Bounds on ground-state correlations in the extended Hubbard model on the zigzag ladder at n = 5/4

Spin-½ electrons move on an infinite one-dimensional lattice. The bonds are of two types:
  α (first neighbours): j–(j+1), with t = 1
  β (second neighbours): j–(j+2), with t = −1
Each site has four bonds.

  H = Σ_bonds [−t T_ij + V n_i n_j] + Σ_sites U d_i,

with T_ij = Σ_σ (c†_iσ c_jσ + h.c.), n_i = n_i↑ + n_i↓ and d_i = n_i↑ n_i↓. Here V = 1 and U = 2. There are n = 5/4 electrons per site, and e is the ground-state energy per site. What can be proved about ⟨d_0⟩ and ⟨n_0 n_2⟩ and about other local means, in any ground state averaged over the translations and point symmetries of H?

Bounds and proved ranges are rounded outwards (lower ends down, upper ends up), and a tiny safety margin can shift even round values. Percentages and ratios come from the printed numbers.

Averaging also over spin rotations changes none of the means bounded here. The state's expectation values (moments) have the given density, and obey four more kinds of constraint. Minimizing and maximizing a mean over all symmetric moments that do so is a semidefinite program, whose dual certifies the range.

Positivity: ⟨O†O⟩ ≥ 0 for every O on one bond, and for all linear combinations of the following. Operators are taken from windows: those of radius 0 to 2, counted in bonds, around the site 0 hold 1, 5 and 9 sites. The largest supplies c_i; b_i. That of radius 1 supplies S_i; {n_i, n_i²}; c_i c_i; c†_i c_j; c_i c_j; ñ_i c_j; S_i c_j; c†_i c_j c_j; S_i S_j; S_i c_l; ñ_i c_l. Here a pair i, j is a bond; l is two bonds from i; ñ_i = n_i − 1; b_iσ = (2n_i,−σ − 1)c_iσ; S is the spin. Adjoints and all spin components are included. Positivity is also imposed for all O on the sites 0 1 2 3. These involve 729 moments and give e ≥ 1.921.

Energy: a ground state lies below every trial state. Uncorrelated sites, filled at random so as to minimize just the on-site terms, have energy 3.625. A Hartree–Fock state (local spins up to 0.03, a net spin of 0.03 per site) gives e ≤ 2.074. Matrix-product states of bond dimension 16, 40 and 100 give e ≤ 2.070, 2.056 and 2.053. So the moments' energy is held below 2.053.

Stationarity: ⟨[H, O]⟩ = 0 for every number-conserving O. A search among O of low degree gave six independent equations with no new moments, raising the bound to 1.922.

Stability: the state is a ground state of H − μN for some chemical potential μ, so ⟨O†[H − μN, O]⟩ ≥ 0. This is imposed for linear combinations of one-site operators from the window of radius 1. Since μ is unknown, they have to conserve N. For Hermitian O it is the sum rule ⟨[O, [H, O]]⟩ ≥ 0, and with X_ij = Σ_σ (c†_iσ c_jσ + h.c.) n_i,−σ:
  O = d_0 gives 2⟨X_01⟩ − 2⟨X_02⟩ ≥ 0;
  O = n_0 gives 2⟨T_01⟩ − 2⟨T_02⟩ ≥ 0.

The table has the proved ranges as constraints are added, and then as some are weakened again.
constraints | ⟨d_0⟩ | ⟨n_0 n_2⟩ | seconds
single bonds and energy | 0.253 to 0.609 | 0.999 to 2.012 | 0.1
positivity and energy | 0.301 to 0.467 | 1.221 to 1.598 | 7
+ stationarity | 0.331 to 0.445 | 1.240 to 1.572 | 6
+ stability | 0.331 to 0.445 | 1.240 to 1.572 | 6
all four, with the mean-field ceiling 2.074 | 0.327 to 0.451 | 1.227 to 1.582 | 7
no energy ceiling | 0.249 to 0.626 | 0.999 to 2.501 | 5
no energy ceiling and no stability | 0.249 to 0.626 | 0.999 to 2.501 | 5
For ⟨d_0⟩, stationarity narrows the range by 31%. With no ceiling it is 3.3 times as wide. For ⟨n_0 n_2⟩, stationarity narrows the range by 12%. With no ceiling it is 4.5 times as wide.

With all constraints, and P_ij = c†_i↑ c†_i↓ c_j↓ c_j↑ + h.c., the proved ranges are these, beside uncertified values.
mean | bonds apart | proved range | best trial state | mean field
⟨d_0⟩ | 0 | 0.331 to 0.445 | 0.375 | 0.390
⟨T_01⟩ | 1 | 0.420 to 1.190 | 0.968 | 1.000
⟨T_02⟩ | 1 | −1.130 to −0.403 | −0.636 | −0.650
⟨T_04⟩ | 2 | −0.425 to 0.554 | 0.162 | 0.182
⟨T_03⟩ | 2 | −0.299 to 0.180 | −0.140 | −0.160
⟨S_0·S_2⟩ | 1 | −0.186 to 0.025 | −0.045 | −0.038
⟨S_0·S_1⟩ | 1 | −0.188 to 0.010 | −0.103 | −0.092
⟨S_0·S_4⟩ | 2 | −0.221 to 0.102 | −0.002 | −0.002
⟨S_0·S_3⟩ | 2 | −0.162 to 0.092 | 0.004 | −0.001
⟨n_0 n_2⟩ | 1 | 1.240 to 1.572 | 1.468 | 1.508
⟨n_0 n_1⟩ | 1 | 1.327 to 1.545 | 1.440 | 1.436
⟨n_0 n_3⟩ | 2 | 1.409 to 1.870 | 1.591 | 1.558
⟨n_0 n_4⟩ | 2 | 1.299 to 1.854 | 1.568 | 1.557
⟨P_02⟩ | 1 | −0.093 to 0.234 | 0.043 | 0.051
⟨P_01⟩ | 1 | −0.057 to 0.220 | 0.101 | 0.123
⟨P_04⟩ | 2 | −0.342 to 0.328 | 0.001 | 0.003

The sign of the spin correlation is left open for ⟨S_0·S_2⟩, ⟨S_0·S_1⟩, ⟨S_0·S_4⟩ and ⟨S_0·S_3⟩. The ranges exclude none of the mean-field values. The energy itself is known to 8.3% of the 1.572 gained over the uncorrelated sites: 1.922 ≤ e ≤ 2.053.